Ground-state conditions on ⟨ZZ⟩ for the spin-1/2 XYZ model in a field on the body-centred cubic lattice, η = 0.8, Δ = −0.3, h = 3.5

Spins 1/2 with Pauli matrices X, Y, Z sit on the infinite body-centred cubic lattice. Its 3D cell has one site (A), and A(1,0,0) is A shifted by (1,0,0) cells. Each cell's four bonds are equivalent, with J = 1: A–A(1,0,0), A–A(0,1,0), A–A(0,0,1), A–A(1,1,1).
H = Σ J (XᵢXⱼ + η YᵢYⱼ + Δ ZᵢZⱼ) − h Σ Zᵢ counts each bond once, with η = 0.8, Δ = −0.3 and h = 3.5. Bound z, the mean of ⟨ZZ⟩ over the bonds, from both sides, for every periodic state that has the least energy per site, e.

Bounds and ranges are rounded outwards (lower ends down, upper ends up). Widths and percentages come from the printed numbers.

Let x be the mean of ⟨XX⟩ over the bonds, y that of ⟨YY⟩ over the bonds, z that of ⟨ZZ⟩ over the bonds and m that of ⟨Z⟩ over the sites. Then e = 4x + 3.2 y − 1.2 z − 3.5 m. A ground state is stationary, ⟨[H, O]⟩ = 0 for any local O. It is also stable, ⟨P†[H, P]⟩ ≥ 0, as no local operator P can lower its energy (Bratteli–Kishimoto–Robinson). Both conditions are linear in the state, so they survive averaging over symmetries.

Call A site 0 and its neighbours A(1,0,0), A(−1,0,0), A(0,1,0), A(0,−1,0), A(0,0,1), A(0,0,−1), A(1,1,1), A(−1,−1,−1) sites 1 to 8. Then
  [H, X₀]/2i = −3.5 Y₀ − 0.3 Y₀Z₁ − 0.3 Y₀Z₂ − 0.3 Y₀Z₃ − 0.3 Y₀Z₄ − 0.3 Y₀Z₅ − 0.3 Y₀Z₆ − 0.3 Y₀Z₇ − 0.3 Y₀Z₈ − 0.8 Z₀Y₁ − 0.8 Z₀Y₂ − 0.8 Z₀Y₃ − 0.8 Z₀Y₄ − 0.8 Z₀Y₅ − 0.8 Z₀Y₆ − 0.8 Z₀Y₇ − 0.8 Z₀Y₈
  [H, Y₀]/2i = 3.5 X₀ + 0.3 X₀Z₁ + 0.3 X₀Z₂ + 0.3 X₀Z₃ + 0.3 X₀Z₄ + 0.3 X₀Z₅ + 0.3 X₀Z₆ + 0.3 X₀Z₇ + 0.3 X₀Z₈ + Z₀X₁ + Z₀X₂ + Z₀X₃ + Z₀X₄ + Z₀X₅ + Z₀X₆ + Z₀X₇ + Z₀X₈
For P = aX₀ + ibY₀, stability reads a²(3.5 m + 2.4 z − 6.4 y) + 2ab(−3.5 − 2.4 m) + b²(3.5 m + 2.4 z − 8x) ≥ 0 for all real a and b. In particular a = ±b gives 2.2 m + 4.8 z − 6.4 y − 8x − 7 ≥ 0 and 11.8 m + 4.8 z − 6.4 y − 8x + 7 ≥ 0.

Any state bounds e from above. These repeat a unit along the given cell vectors, perhaps with commuting or disjoint gates on top, so that interval arithmetic can evaluate them on the infinite lattice.
optimized unit | repeated by | e ≤
two unentangled spins | (1,1,0) (1,0,1) (0,1,1) | −5.0937
two spins with 8 commuting gates exp(−iθSᶻSᶻ), one a bond, in local axes | (1,1,0) (1,0,1) (0,1,1) | −5.1010
one 16-site cluster | (2,2,0) (2,0,2) (0,2,2) | −5.0975
one 16-site cluster joined by four 4-site gates | (2,2,0) (2,0,2) (0,2,2) | −5.0996

The matrix ⟨P†Q⟩ over any list of operators is positive semidefinite in every state. A ground state averaged over symmetries keeps its energy, so entries can be equated under translations and 48 point operations, and many vanish or coincide by spin symmetries and time reversal. Optimizing over the remaining entries, or moments, is a semidefinite program, whose dual certificate is verified in interval arithmetic. The list is centred on A, with 1 included, and reach is the sum of an operator's sites' distances from the centre, in bonds. This positivity uses X, Y, Z to reach 3 (273); H's own bond strings to reach 1 (24); other Pauli strings on bonds to reach 1 (48). Stability uses X, Y, Z to reach 2 (105); bond strings to reach 1 (72). The equations come from those short products O of two listed operators whose commutator needs no new moment. Each row minimizes and maximizes z, and also e where no trial energy is assumed.
row | constraints | moments | equations | z | width, of the possible 2 | e | seconds for z
1 | positivity, and e at most the unentangled state's | 215 | 0 | 0.205 to 0.480 | 14% | ≥ −5.1265 | 2
2 | positivity, and e at most the best trial state's | 215 | 0 | 0.218 to 0.460 | 12% | ≥ −5.1265 | 2
3 | positivity and stationarity, with no trial state | 215 | 7 | −1.000 to 1.000 | 100% | −5.1248 to 4.7814 | 0.9
4 | row 3, and stability for P on one site | 215 | 7 | −0.142 to 0.996 | 57% | −5.1248 to −3.3126 | 1
5 | row 3, and stability for sums of one-site operators | 275 | 13 | 0.154 to 0.988 | 42% | −5.1248 to −4.0855 | 2
6 | row 5, with bond strings in those sums | 1175 | 58 | 0.236 to 0.987 | 38% | −5.1248 to −4.6244 | 5
7 | row 6 without stationarity | 1175 | 0 | 0.231 to 0.994 | 38% | −5.1264 to −4.6225 | 5
8 | row 6, and e at most the best trial state's | 1175 | 58 | 0.274 to 0.431 | 7.9% | ≥ −5.1248 | 6
9 | row 8 with longer lists | 1376 | 58 | 0.304 to 0.420 | 5.8% | ≥ −5.1140 | 11

Row 9 takes H's own bond strings to reach 3 (192) for positivity. The trial energy alone (row 2) leaves a window of 0.242, stability and stationarity alone (row 6) leave 0.751, and together (row 8) they leave 0.157. With no wavefunction at all, the conditions prove e ≤ −4.6244, which is weaker than even the unentangled state.

The rows' certificates aren't printed. Row 9 gives the best lower bound on e, and a trial state the best upper one. So −5.1140 ≤ e ≤ −5.1010, which is 0.0073 to 0.0203 below the unentangled state's −5.0937. Diagonalizing 16 sites with periods (2,2,0) (2,0,2) (0,2,2) gives an uncertified −5.1094.
The result is 0.304 ≤ z ≤ 0.420, from row 9. The unentangled state has 0.391, and the best trial state has 0.368. Row 8 also bounds other symmetry-averaged means:
mean | proved range
x | −0.631 to −0.516
y | −0.110 to −0.012
m | 0.567 to 0.670
XX on A–A(1,1,0) (2 steps apart) | 0.515 to 0.638
XX on A–A(1,−1,0) (2 steps apart) | 0.507 to 0.640
XX on A–A(2,1,0) (3 steps apart) | −0.640 to −0.499

At other fields, row 6 needs no trial state to give:
h | z | e | width of e's range, relative to its lower end
0.5 | −0.352 to 0.600 | −4.0746 to −0.4264 | 90%
1.5 | −0.222 to 0.796 | −4.2523 to −1.5795 | 63%
2.5 | −0.001 to 0.970 | −4.6028 to −3.4076 | 26%
4.5 | 0.495 to 0.995 | −5.8137 to −5.6954 | 2.0%
5.5 | 0.953 to 0.997 | −6.7109 to −6.7062 | 0.070%
7.5 | 0.998 to 0.999 | −8.7053 to −8.7048 | 0.0057%